Charge transfer with four strictly correlated electrons on 7 sites of a Lieb lattice

A finite lattice model has four electrons, at most one per site. The sites are A (1,0), B (0,1), C (1,1), D (2,1), E (3,1), F (1,2), G (1,3):

    A
  B C D E
    F
    G

The Coulomb pair energy 100/r is rounded to w = 100, 71, 50, 45, 35, 33 at squared distances r² = 1, 2, 4, 5, 8, 9. For 0 ≤ x ≤ 0.8 the mean occupations are ρ = A 0.7, B 1 − x, C 1 − x, D 0.4, E 0.1 + x, F 0.6, G 0.2 + x. A plan is a mixture of configurations (lists of occupied sites) with these means, and V(x) is the least mean repulsion of any plan.

The pair energies are
   B   C   D   E   F   G
A 71 100  71  45  50  33
B    100  50  33  71  45
C        100  50 100  50
D            100  71  45
E                 45  35
F                    100

Lower bounds. For a potential u on the sites, let c be the least of repulsion minus summed u over the 35 configurations. Averaging over a plan gives V(x) ≥ c + Σ u_i ρ_i(x), a line of slope u_E + u_G − u_B − u_C. Each u below is optimal at the stated x, and a configuration that attains c is in brackets.
1. At x = 0, u = (102, 111, 210, 102, 9, 102, 0) has c = 492 − 525 = −33 (ABCD) and Σuρ = 495.3 − 312x, so V ≥ 462.3 − 312x.
2. At x = 0.8, u = (0, 0, 72, 67, 5, 67, 5) has c = 313 − 82 = 231 (ACEG) and Σuρ = 140.5 − 62x, so V ≥ 371.5 − 62x.
3. Lines 1 and 2 cross at x ≈ 0.36, where u = (57, 57, 140, 77, 0, 120, 43) has c = 384 − 311 = 73 (ABDF) and Σuρ = 348.3 − 154x, so V ≥ 421.3 − 154x.
4. Lines 1 and 3 cross at x ≈ 0.26, where u = (86, 95, 178, 77, 0, 129, 43) has c = 399 − 402 = −3 (ABCG) and Σuρ = 450 − 230x, so V ≥ 447 − 230x.
5. Lines 2 and 3 cross at x ≈ 0.54, where u = (14, 14, 89, 69, 0, 77, 0) has c = 384 − 174 = 210 (ABDF) and Σuρ = 186.6 − 103x, so V ≥ 396.6 − 103x.
6. Lines 1 and 4 cross at x ≈ 0.19, where u = (93, 102, 192, 84, 0, 93, 0) has c = 399 − 387 = 12 (ABCE) and Σuρ = 448.5 − 294x, so V ≥ 460.5 − 294x.
7. Lines 3 and 4 cross at x ≈ 0.34, where u = (86, 86, 169, 77, 0, 120, 43) has c = 399 − 384 = 15 (ABCG) and Σuρ = 426.6 − 212x, so V ≥ 441.6 − 212x.
8. Lines 3 and 5 cross at x ≈ 0.48, where u = (57, 57, 132, 69, 0, 120, 43) has c = 384 − 303 = 81 (ABDF) and Σuρ = 337.1 − 146x, so V ≥ 418.1 − 146x.
9. Lines 2 and 5 cross at x ≈ 0.61, where u = (7, 7, 67, 62, 0, 62, 0) has c = 315 − 76 = 239 (ABDG) and Σuρ = 140.9 − 74x, so V ≥ 379.9 − 74x.
10. Lines 4 and 6 cross at x ≈ 0.21, where u = (93, 102, 192, 84, 0, 136, 43) has c = 492 − 523 = −31 (ABCF) and Σuρ = 482.9 − 251x, so V ≥ 451.9 − 251x.
11. Lines 5 and 9 cross at x ≈ 0.58, where u = (7, 7, 79, 62, 0, 74, 0) has c = 315 − 88 = 227 (ABEF) and Σuρ = 160.1 − 86x, so V ≥ 387.1 − 86x.
12. Lines 5 and 11 cross at x ≈ 0.56, where u = (10, 10, 85, 65, 0, 77, 0) has c = 315 − 97 = 218 (ABEF) and Σuρ = 174.2 − 95x, so V ≥ 392.2 − 95x.

Upper bounds. At both ends, and wherever the highest line changes, a plan attains it:
x = 0: 0.5 ABCF + 0.2 BCDG + 0.1 ABCD + 0.1 ABCE + 0.1 BCDF costs 0.5·492 + 0.2·390 + 0.1·492 + 0.1·399 + 0.1·492 = 462.3.
Lines 1 and 6, x = 1.8/18 = 0.1: 0.4 ABCF + 0.3 BCDG + 0.1 ABCE + 0.1 ABDF + 0.1 ACEF costs 0.4·492 + 0.3·390 + 0.1·399 + 0.1·384 + 0.1·390 = 431.1.
Lines 6 and 10, x = 8.6/43 = 0.2: 0.2 ABCG + 0.2 ABDF + 0.2 ACEF + 0.2 BCDG + 0.1 ABCF + 0.1 BCEF costs 0.2·399 + 0.2·384 + 0.2·390 + 0.2·390 + 0.1·492 + 0.1·399 = 401.7.
Lines 10 and 4, x = 4.9/21 = 7/30: 7/30 ABCG + 7/30 ABDF + 0.2 ACEF + 1/6 BCDG + 2/15 BCEF + 1/30 ACFG costs (7/30)·399 + (7/30)·384 + 0.2·390 + (1/6)·390 + (2/15)·399 + (1/30)·433 = 1180/3.
Lines 4 and 7, x = 5.4/18 = 0.3: 0.3 ABDF + 0.2 ACEF + 0.2 BCEG + 0.1 ABCG + 0.1 ACFG + 0.1 BCDG costs 0.3·384 + 0.2·390 + 0.2·313 + 0.1·399 + 0.1·433 + 0.1·390 = 378.
Lines 7 and 3, x = 20.3/58 = 0.35: 0.35 ABDF + 0.25 BCEG + 0.15 ACFG + 0.1 ACEF + 0.1 ACEG + 0.05 BCDG costs 0.35·384 + 0.25·313 + 0.15·433 + 0.1·390 + 0.1·313 + 0.05·390 = 367.4.
Lines 3 and 8, x = 3.2/8 = 0.4: 0.3 ABDF + 0.3 BCEG + 0.1 ACEF + 0.1 ACEG + 0.1 ACFG + 0.1 ADFG costs 0.3·384 + 0.3·313 + 0.1·390 + 0.1·313 + 0.1·433 + 0.1·370 = 359.7.
Lines 8 and 5, x = 21.5/43 = 0.5: 0.3 ADFG + 0.3 BCEG + 0.1 ABDF + 0.1 ABEF + 0.1 ACEF + 0.1 ACEG costs 0.3·370 + 0.3·313 + 0.1·384 + 0.1·315 + 0.1·390 + 0.1·313 = 345.1.
Lines 5 and 12, x = 4.4/8 = 0.55: 0.35 ADFG + 0.25 BCEG + 0.15 ABEF + 0.15 ACEG + 0.05 ACEF + 0.05 BDEF costs 0.35·370 + 0.25·313 + 0.15·315 + 0.15·313 + 0.05·390 + 0.05·370 = 339.95.
Lines 12 and 11, x = 5.1/9 = 17/30: 1/3 ADFG + 0.2 ACEG + 0.2 BCEG + 1/6 ABEF + 1/15 BDEF + 1/30 CEFG costs (1/3)·370 + 0.2·313 + 0.2·313 + (1/6)·315 + (1/15)·370 + (1/30)·380 = 10151/30.
Lines 11 and 9, x = 7.2/12 = 0.6: 0.3 ADFG + 0.2 ACEG + 0.2 BCEG + 0.1 ABEF + 0.1 AEFG + 0.1 BDEF costs 0.3·370 + 0.2·313 + 0.2·313 + 0.1·315 + 0.1·308 + 0.1·370 = 335.5.
Lines 9 and 2, x = 8.4/12 = 0.7: 0.3 AEFG + 0.2 ACEG + 0.2 ADFG + 0.1 BCEG + 0.1 BDEF + 0.1 BDEG costs 0.3·308 + 0.2·313 + 0.2·370 + 0.1·313 + 0.1·370 + 0.1·308 = 328.1.
x = 0.8: 0.5 AEFG + 0.2 BDEG + 0.1 ACEG + 0.1 ADFG + 0.1 CDEG costs 0.5·308 + 0.2·308 + 0.1·313 + 0.1·370 + 0.1·380 = 321.9.
Mixing neighbouring plans attains it in between, so V is exact throughout. Its greatest sag below its end-to-end chord is 33.48, and relative to that the largest gap was 49% with 2 lines, 18% with 3, 8.7% with 4, 4.7% with 5, 3.1% with 6 to 8, 1.4% with 9, 0.87% with 10 and 0.21% with 11.

At a kink two potentials are optimal, so their difference stops a combination of counts n from fluctuating:
x | slope | in every optimal plan
0.1 | −312 → −294 | n(G) − n(CD) = −1
0.2 | −294 → −251 | n(FG) = 1
7/30 | −251 → −230 | n(EG) − n(C) = 0
0.3 | −230 → −212 | n(BCF) = 2
0.35 | −212 → −154 | n(ABC) = 2
0.4 | −154 → −146 | n(CD) = 1
0.5 | −146 → −103 | n(DE) = 1
0.55 | −103 → −95 | n(EFG) = 2
17/30 | −95 → −86 | n(EG) − n(C) = 1
0.6 | −86 → −74 | n(CF) = 1
0.7 | −74 → −62 | n(AB) = 1
For any bias b between −212 and −154, V(x) − bx is least at x = 0.35.